Contact forces on a line: energy bounds for ABCD with masses 1 : 2 : 1 : 4

Particles on a continuous line, at zero total momentum, have H = Σpᵢ²/2mᵢ − Σgᵢⱼ δ(xᵢ − xⱼ), with ħ = 1, masses m_A = 1, m_B = 2, m_C = 1 and m_D = 4, and couplings g_AB = 4, g_AC = −1, g_AD = 2, g_BC = 1, g_BD = −1 and g_CD = 1. Bound the bottom E of the spectrum of ABCD, and test its stability.

Bounds given as decimals are rounded outwards (lower ones down, upper ones up), and decimal values of ε down. Percentages come from the printed numbers.

Pairs. If the kinetic energy is shared out as Σaᵢⱼpᵢⱼ², with pᵢⱼ conjugate to xᵢ − xⱼ, each attractive pair contributes at least −g²/4a. With μ the reduced mass, the naive a = 1/(6μ) drops the pairs' overall motion, and Hall and Post's a = (mᵢ + mⱼ)/(2μΣm) does not. Their optimized version also mixes spectators' momenta into each pᵢⱼ (particles are numbered alphabetically). Percentages are gaps to the best upper bound, relative to its size.
The attractive pairs AB, AD, BC and CD get a = (1/4, 5/24, 1/4, 5/24) and E ≥ −16 − 24/5 − 1 − 6/5 = −23 (239%), or a = (9/32, 25/64, 9/32, 25/64) and E ≥ −128/9 − 64/25 − 8/9 − 16/25 = −824/45 (170%). With p₁₂ = (p₁ − p₂)/2 − (37/330)p₃ − (1/66)p₄, p₁₄ = (p₁ − p₄)/2 + (4/25)p₂ − (79/500)p₃, p₂₃ = (p₂ − p₃)/2 + (35/86)p₁ + (401/1376)p₄ and p₃₄ = (p₃ − p₄)/2 − (25/68)p₁ − (443/1292)p₂, the shares can be a = (0.69707, 0.42912, 0.35670, 0.34479), rounded down, and E ≥ −9.495 (40%).

Orderings. Cut space into the orderings of the particles, and split each contact's g into shares y and y′ for the two orderings that meet there. In one ordering, give the particles numbers u that step up by y from left to right. Completing the squares |∂ᵢΨ + 2mᵢuᵢΨ|², with Σmu shifted to 0, absorbs those shares and leaves the energy ε = −2[Σmu² − (Σmu)²/Σm], so E ≥ min ε. One choice is y = g/2. Another is Barta's, 2mᵢuᵢ = −∂ᵢ ln ψ for ψ = exp(−Σκᵢⱼ|xᵢ − xⱼ|) with κ = μg, and then ε is ψ's local energy. Mirror images are counted together.
Here κ = 8/3 (AB), −1/2 (AC), 8/5 (AD), 2/3 (BC), −4/3 (BD) and 4/5 (CD).
ordering | ε for y = g/2 | 2mu from ψ | its ε
ABCD | −239/16 | −113/30, 10/3, −19/30, 16/15 | −10.215
ABDC | −6 | −113/30, 10/3, −8/15, 29/30 | −10.375
ACBD | −15/16 | −113/30, −59/30, 14/3, 16/15 | −14.615
ACDB | −15/16 | −113/30, −59/30, 56/15, 2 | −11.770
ADBC | −2 | −113/30, 32/15, 2/3, 29/30 | −8.242
ADCB | −95/16 | −113/30, 32/15, −11/30, 2 | −8.730
BACD | −183/16 | −2, 47/30, −19/30, 16/15 | −2.570
BADC | −447/16 | −2, 47/30, −8/15, 29/30 | −2.730
BCAD | −55/16 | −2, 11/30, 17/30, 16/15 | −1.370
BDAC | −31/16 | −2, −56/15, 143/30, 29/30 | −14.570
CABD | −111/16 | −29/30, −143/30, 14/3, 16/15 | −17.415
CBAD | −559/16 | −29/30, −2/3, 17/30, 16/15 | −0.882
Halving is limited by CBAD, where u = (0, 1/2, 5/2, 7/2) and E ≥ −2[223/4 − (35/2)²/8] = −559/16 (415%). Barta's choice is limited by CABD, and gives E ≥ −17.415 (157%).

Best shares. Maximizing min ε, with y + y′ ≥ g at each contact, is a convex problem, whose solution is rounded here. The last column compares its multipliers with the orderings' probabilities in the best one-term trial state, each rounded so that they add up to 1.
ordering | y | ε | probability
ABCD | 2.13, −0.72, 0.62 | −7.550 | 0.054 / 0.079
ABDC | 2.33, −0.71, 0.38 | −7.546 | 0.185 / 0.167
ACBD | 0.39, 1.72, −0.81 | −7.574 | 0.024 / 0.026
ACDB | 0.59, 1.31, −0.19 | −7.575 | 0.013 / 0.017
ADBC | 2.13, −0.29, 0.25 | −7.523 | 0.114 / 0.083
ADCB | 1.87, −0.31, 0.75 | −7.538 | 0.029 / 0.026
BACD | 1.87, −1.13, 0.76 | −7.556 | 0.043 / 0.086
BADC | 1.67, −0.16, 0.24 | −7.571 | 0.129 / 0.183
BCAD | 1.38, 0.13, 0.13 | −7.561 | 0.027 / 0.043
BDAC | −0.28, 2.16, −1.59 | −7.589 | 0.127 / 0.060
CABD | −1.39, 2.37, −0.72 | −7.599 | 0.152 / 0.091
CBAD | −0.38, 1.63, −0.13 | −7.563 | 0.103 / 0.139
So E ≥ −7.599, and with six decimals in y, E ≥ −7.564 (11%, 0.1 s).

Upper bounds. The state exp(−Σ c × gap between neighbours) is continuous if each rate c depends only on the two groups that the gap separates, and an ordering then has weight Π1/c, as does its mirror image.
Barta's ψ has c = 113/30 (A|BCD), 2 (B|ACD), 29/30 (C|ABD), 16/15 (D|ABC), 13/30 (AB|CD), 86/15 (AC|BD) and 49/30 (AD|BC), and the weighted mean of its unrounded ε gives E ≤ −5.397. Rates (3.5, 3.2, 0.99, 2.1, 1.6, 4.9, 3.2) give −6.560, and a sum of six such terms gives −6.787 (3.3 s).

Result. The same method bounds the fragments, whose energies are the break-up thresholds. For the whole cluster, −7.564 ≤ E ≤ −6.787. The thresholds obey E(ABD) ≥ −7.206, E(CD) + E(AB) ≥ −5.734, E(ABC) ≥ −5.359 and E(BC) + E(AD) ≥ −1.934, and the rest are no lower than the last, so stability is not proved.